Two protons and six neutrons in the 0g9/2 shell with an attraction in J = 8 pairs alone: bounds on the lowest I = 15, T = 2 level

Two protons and six neutrons occupy one j = 9/2 orbit, a finite basis of 20 states. In MeV,
H = −n₈,
where n_J counts the pairs of angular momentum J = 0, …, 9 (isospin 1 for even J, 0 for odd). The lowest level thus has as many J = 8 pairs as its quantum numbers permit. Bound E, the lowest of the nine levels with total spin I = 15 and isospin T = 2.

Bounds are rounded outwards (lower ones down, upper ones up), and the certificate's collected terms down. Gaps and percentages come from the printed numbers.

⟨H⟩ depends only on the mean n_J ≥ 0, so minimizing it under any conditions that every state obeys bounds E from below. There are 8·7/2 = 28 pairs, so E ≥ 28·(−1) = −28. Written as a sum over pairs, T² fixes Y = n₀ + n₂ + n₄ + n₆ + n₈ at T(T + 1)/2 + 3·8·6/8 = 21. Likewise I² fixes X = 2 n₁ + 6 n₂ + 12 n₃ + 20 n₄ + 30 n₅ + 42 n₆ + 56 n₇ + 72 n₈ + 90 n₉ at I(I + 1) + 8·6·j(j + 1) = 240 + 1188 = 1428. These sum rules give −19.64, at n₀ = 49/36, n₁ = 7 and n₈ = 707/36.

The square of the rank-k multipole operator (k = 2, …, 9) can't be negative. Recoupled into pairs, it is G_k = 8 + 2 Σ R_k(J) n_J ≥ 0, with R_k(J) = −10(−1)^J{9/2 9/2 J; 9/2 9/2 k} (a 6j symbol). The isovector one (k ≥ 1) is G′_k = 24 + 2 (Σ_(J even) − 3 Σ_(J odd)) R_k(J) n_J ≥ 0. The SO(5) quasi-spin Casimir gives n₀ = [(8 − v)(18 − v)/4 + t(t + 1) − 6]/10 at seniority v and reduced isospin t. State counting allows (v, t) = (4, 1), (6, 2) and (6, 1), with n₀ = 1, 3/5 and 1/5, so 1/5 ≤ n₀ ≤ 1.

Of these 19 inequalities the minimum violates six. Each step imposes the violated one that raises the bound most. Only the closest runners-up are named, and bounds come from the unrounded minima.
1. G₃ = 8 − (6006 n₀ + 4550 n₁ + 2093 n₂ − 555 n₃ − 2429 n₄ − 2709 n₅ − 1120 n₆ + 1568 n₇ + 2940 n₈ − 1764 n₉)/3003 is −24.6 there. Imposing G₃ ≥ 0 gives E ≥ −16.35, at n₃ ≈ 2.892, n₄ ≈ 4.653, n₅ ≈ 4.108 and n₈ ≈ 16.347. In its place, G′₂ (which was −17) would give −18.96, G′₉ (which was −13) would give −19.01 and G₅ (which was −9.6) would give −19.03.
2. G₄ = 8 + (2574 n₀ + 1534 n₁ + 39 n₂ − 1041 n₃ − 1051 n₄ − 51 n₅ + 984 n₆ + 664 n₇ − 1116 n₈ + 324 n₉)/1287 is −12.5 there. Imposing G₄ ≥ 0 gives E ≥ −14.29, at n₀ ≈ 1.46, n₄ ≈ 1.43, n₅ = 7, n₆ ≈ 3.83 and n₈ ≈ 14.29. In its place, G′₃ (which was −0.96) would give −16.22, n₀ ≥ 1/5 would give −16.25 and G₅ (which was −0.23) would give −16.31.
3. G₅ = 8 − (858 n₀ + 338 n₁ − 247 n₂ − 387 n₃ − 17 n₄ + 339 n₅ + 104 n₆ − 376 n₇ + 204 n₈ − 36 n₉)/429 is −8.1 there. Imposing G₅ ≥ 0 gives E ≥ −13.52, at n₁ ≈ 0.544, n₃ ≈ 3.25, n₅ ≈ 3.04, n₆ ≈ 7.49, n₇ ≈ 0.167 and n₈ ≈ 13.51. In its place, G₂ (which was −2.0) would give −13.97.
4. G₂ = 8 + (66 n₀ + 58 n₁ + 43 n₂ + 23 n₃ + n₄ − 19 n₅ − 32 n₆ − 32 n₇ − 12 n₈ + 36 n₉)/33 is −2.87 there. Imposing G₂ ≥ 0 gives E ≥ −13.21, at n₁ ≈ 0.329, n₂ ≈ 1.56, n₃ ≈ 2.23, n₅ ≈ 3.69, n₆ ≈ 6.24, n₈ ≈ 13.21 and n₉ ≈ 0.752. In its place, G₆ (which was −0.95) would give −13.44.
5. G₆ = 8 + (858 n₀ + 130 n₁ − 416 n₂ − 160 n₃ + 328 n₄ + 104 n₅ − 365 n₆ + 247 n₇ − 75 n₈ + 9 n₉)/429 is −0.95 there. Imposing G₆ ≥ 0 gives E ≥ −13.18, at n₀ ≈ 0.447, n₂ ≈ 0.836, n₃ ≈ 3.02, n₄ ≈ 0.0705, n₅ ≈ 3.22, n₆ ≈ 6.47, n₈ ≈ 13.18 and n₉ ≈ 0.758. In its place, n₀ ≥ 1/5 would give −13.20.
Now all 19 hold. For a certificate, subtract the conditions with rounded multipliers, collect terms, and give all 28 pairs the lowest coefficient:
H ≥ H − 0.3247 G₃ − 0.2907 G₄ − 0.1378 G₅ − 0.1204 G₂ − 0.03095 G₆ − 0.003158 (Y − 21) + 0.004947 (X − 1428)
≥ −14.2344 + 0.0377 n₀ + 0.0429 n₁ + 0.0378 n₂ + 0.0378 n₃ + 0.0377 n₄ + 0.0377 n₅ + 0.0377 n₆ + 0.2747 n₇ + 0.0377 n₈ + 0.0377 n₉
≥ −14.2344 + 28·0.0377 ≥ −13.18.
Leaving out one group at a time, the linear program falls to −17.61 without the odd-rank G_k and to −15.90 without the even-rank G_k, and can spare seniority or the G′_k.

Trial states in this sector bound E from above. One of greatest G₂, with n_J ≈ 0.68, 0.30, 2.09, 0.78, 3.53, 0.83, 5.10, 1.55, 9.59, 3.53, gives E ≤ −9.59. The best I = 15, T = 2 vector in 27 determinants (40 ms), with n_J ≈ 0.24, 0.44, 1.44, 1.02, 3.24, 1.44, 5.67, 1.69, 10.40, 2.41, gives E ≤ −10.39. The best vector's excess of 2.79 MeV over −13.18 comes from the certificate's terms (multiplier times value in the unrounded state), led by 0.3247·2.40 for G₃ (28%), 0.2907·2.33 for G₄ (24%), 0.1378·3.27 for G₅ (16%), 0.237·1.69 for n₇ (14%) and 0.1204·2.83 for G₂ (12%).

For O of the form a†a†a† (T1) or a†a†a (T2), the three-body terms of O†O + OO† ≥ 0 cancel, which leaves 49 matrix conditions on the n_J, of size ≤ 10. Step 5 violates 21, above all T2 at rank 3/2 and isospin 1/2. That one implies 6 n₀ + 5 n₁ − 34 n₂ + 16 n₃ + 93 n₄ + 21 n₅ + 38 n₇ − 30 n₈ + 20 n₉ ≥ 0, where step 5 has −283, and this cut alone gives −12.78. With all 49, a minimum (uncertified) has n_J ≈ 0.20, 0.54, 0.88, 1.50, 2.70, 1.59, 6.01, 1.78, 11.21, 1.59.
conditions | E ≥ | gap | time
sum rules | −19.64 | 376% | <1 ms
linear program | −13.18 | 113% | 2 ms
+ T1 | −12.98 | 105% | 30 ms
+ T2 | −11.21 | 33% | 80 ms
Gaps to the upper bound are shares of the 2.46 MeV of binding below −7.93, the mean energy of all T = 2 states. So −11.21 ≤ E ≤ −10.39 MeV, with the lower bound from the T2 row, whose own certificate isn't printed.

For 8 nucleons and I = 15, each isospin has its own value of Y, and so its own two lower bounds and upper bound:
T | levels | linear program | + T1, T2 | E ≤
0 | 21 | −12.92 | −10.82 | −9.42
1 | 34 | −13.08 | −11.00 | −9.99
2 | 9 | −13.18 | −11.21 | −10.39
3 | 1 | −13.15 | −11.60 | −10.78
The best trial state has T = 3, but these figures don't exclude T = 0, 1 or 2 as the lowest.